Handy–Bessis bounds for the potential −0.3x⁴ + 0.2x³ on 0 < x < 2

A particle is held in 0 < x < 2 by hard walls, where ψ = 0. It has H = ½p² + V, with V = −0.3x⁴ + 0.2x³ and ħ = m = 1. Bound the lowest level, E₀.

Bounds, including derived ones, are rounded outwards (lower ones down, upper ones up). Widths and widening factors come from the printed numbers.

The lowest state has no node, so μₜ = ∫xᵗψ dx are the moments of a positive measure. For a test function h, (H − E)h = R with
  R = −0.5h″ + (−0.3x⁴ + 0.2x³ − E)h.
At E = E₀, ∫Rψ dx = −σ₋h(0) − σ₊h(2), where σ₋ = 0.5|ψ′| at x = 0 and σ₊ = 0.5|ψ′| at x = 2. Taking h = xᵗ gives
  −0.3μₜ₊₄ + 0.2μₜ₊₃ − Eμₜ − 0.5t(t − 1)μₜ₋₂ + σ₋δₜ₀ + σ₊·2ᵗ = 0
With μ₀ = 1, in terms of E, μ₁, μ₂, μ₃, μ₄ and μ₅,
  σ₊ = 0.5Eμ₁ − 0.1μ₄ + 0.15μ₅
  σ₋ = E − 0.5Eμ₁ − 0.2μ₃ + 0.4μ₄ − 0.15μ₅
  μ₆ = (−10 + 20Eμ₁ − 10Eμ₂ − 4μ₄ + 8μ₅)/3
  μ₇ = (−20 − 90μ₁ + 160Eμ₁ − 20Eμ₂ − 30Eμ₃ − 32μ₄ + 52μ₅)/9

Their Hankel matrix must be positive, also when weighted by 2x − x². For instance,
  μ₄μ₆ − μ₅² = (−10μ₄ + 20Eμ₁μ₄ − 10Eμ₂μ₄ − 4μ₄² + 8μ₄μ₅ − 3μ₅²)/3 ≥ 0
Where that fails, some h has R > 0 and is not negative at a wall, which the integral above forbids at E₀. At E = 0.2,
  h = −x² + 2x + 0.04
  h″ = −2
  R = 0.3x⁶ − 0.8x⁵ + 0.388x⁴ + 0.008x³ + 0.2x² − 0.4x + 0.992
R is positive for 0 < x < 2, with minimum 0.052 at x ≈ 1.69. As h > 0 too, the local energy E + R/h exceeds E, and E₀ > 0.2 (Barta).
At E = 0.8,
  h = x⁴ − 200x³ − 40x² + 870x + 10
  h″ = 12x² − 1200x − 80
  R = −0.3x⁸ + 60.2x⁷ − 28x⁶ − 269x⁵ + 170.2x⁴ + 162x³ + 26x² − 96x + 32
R is positive for 0 < x < 2, with minimum 9.6 at x ≈ 0.372. Also h > 0, so E₀ > 0.8.
At E = 1.3,
  h = −x⁴ + 4.3x³ − 2.5x² − 4.2x + 0.1
  h″ = −12x² + 25.8x − 5
  R = 0.3x⁸ − 1.49x⁷ + 1.61x⁶ + 0.76x⁵ + 0.43x⁴ − 5.57x³ + 9.25x² − 7.44x + 2.37
R is positive for 0 < x < 2, with minimum 0.071 at x ≈ 0.794. Here h(0) = 0.1 and h(2) = 0.1, and h changes sign at x ≈ 0.0235 and 1.98. Kept only where h < 0, so that hR < 0, the test function is a trial state of energy below E, so E₀ < 1.3.
At E = 1,
  h = −x⁶ + 5x⁵ − 10x⁴ + 13.8x³ − 3.7x² − 15.8x + 0.02
  h″ = −30x⁴ + 100x³ − 120x² + 82.8x − 7.4
  R = 0.3x¹⁰ − 1.7x⁹ + 4x⁸ − 6.14x⁷ + 4.87x⁶ − x⁵ + 21.834x⁴ − 63.796x³ + 63.7x² − 25.6x + 3.68
R is positive for 0 < x < 2, with minimum 0.035 at x ≈ 1.14. Here h(0) = 0.02 and h(2) = 0.02, and h changes sign at x ≈ 0.00127 and just inside the wall, so E₀ < 1.
The table has the best bounds found as more moments are used, each with an exactly checked h. Diagonalization guides the search for E. The interval's width is relative to the first excitation energy, E₁ − E₀ ≈ 3.53.

moments up to | matrix size | E₀ | width | seconds
x⁴ | 3 | ≥ −3.3 | — | 0.04
x⁶ | 4 | ≥ 0.4 | — | 0.06
x⁸ | 5 | [0.84, 1.21] | 0.10 | 0.06
x¹⁰ | 6 | [0.882, 0.977] | 0.027 | 0.07
x¹² | 7 | [0.9246, 0.9292] | 0.0013 | 0.09
x¹⁴ | 8 | [0.92722, 0.92807] | 2.4×10⁻⁴ | 0.1
x¹⁶ | 9 | [0.927680, 0.927695] | 4.2×10⁻⁶ | 0.1
x²⁰ | 11 | [0.92768649, 0.92768664] | 4.2×10⁻⁸ | 0.2

With moments up to x⁸: leaving out the matrix weighted by 2x − x² widens the interval to [0.84, 1.32], by a factor of 1.3.

E₀ is concave in the coefficient of x³ in V, with slope ⟨x³⟩. The same method gives E₀ ≥ 0.8265829 at 0.14 and E₀ ≥ 1.0251716 at 0.26. The chords to E₀ ≤ 0.92768664 at 0.2 put ⟨x³⟩ in [1.624, 1.686], and diagonalization gives 1.655.

Let E* be the lowest level for V = −0.15x⁴ + 0.2x³. With test functions h,
  R = −0.5h″ + (−0.15x⁴ + 0.2x³ − E)h
  −0.15μₜ₊₄ + 0.2μₜ₊₃ − Eμₜ − 0.5t(t − 1)μₜ₋₂ + σ₋δₜ₀ + σ₊·2ᵗ = 0
  σ₊ = 0.5Eμ₁ − 0.1μ₄ + 0.075μ₅
  σ₋ = E − 0.5Eμ₁ − 0.2μ₃ + 0.25μ₄ − 0.075μ₅
  μ₆ = (−20 + 40Eμ₁ − 20Eμ₂ − 8μ₄ + 10μ₅)/3
At E = 1,
  h = −x² + 2x + 0.03
  h″ = −2
  R = 0.15x⁶ − 0.5x⁵ + 0.3955x⁴ + 0.006x³ + x² − 2x + 0.97
R is positive for 0 < x < 2, with minimum 0.021 at x ≈ 1.00. Also h > 0, so E* > 1.
At E = 1.27,
  h = −x⁴ + 4.1x³ − 0.65x² − 7.1x + 0.005
  h″ = −12x² + 24.6x − 1.3
  R = 0.15x⁸ − 0.815x⁷ + 0.9175x⁶ + 0.935x⁵ − 0.15075x⁴ − 5.206x³ + 6.8255x² − 3.283x + 0.64365
R is positive for 0 < x < 2, with minimum 0.0057 at x ≈ 1.11. Here h(0) = 0.005 and h(2) = 0.005, and h changes sign at x ≈ 7.04×10⁻⁴ and just inside the wall, so E* < 1.27.
Moments up to x²⁰ put E* in [1.23741945, 1.23741946], and E* − E₀ in [0.30973281, 0.30973297].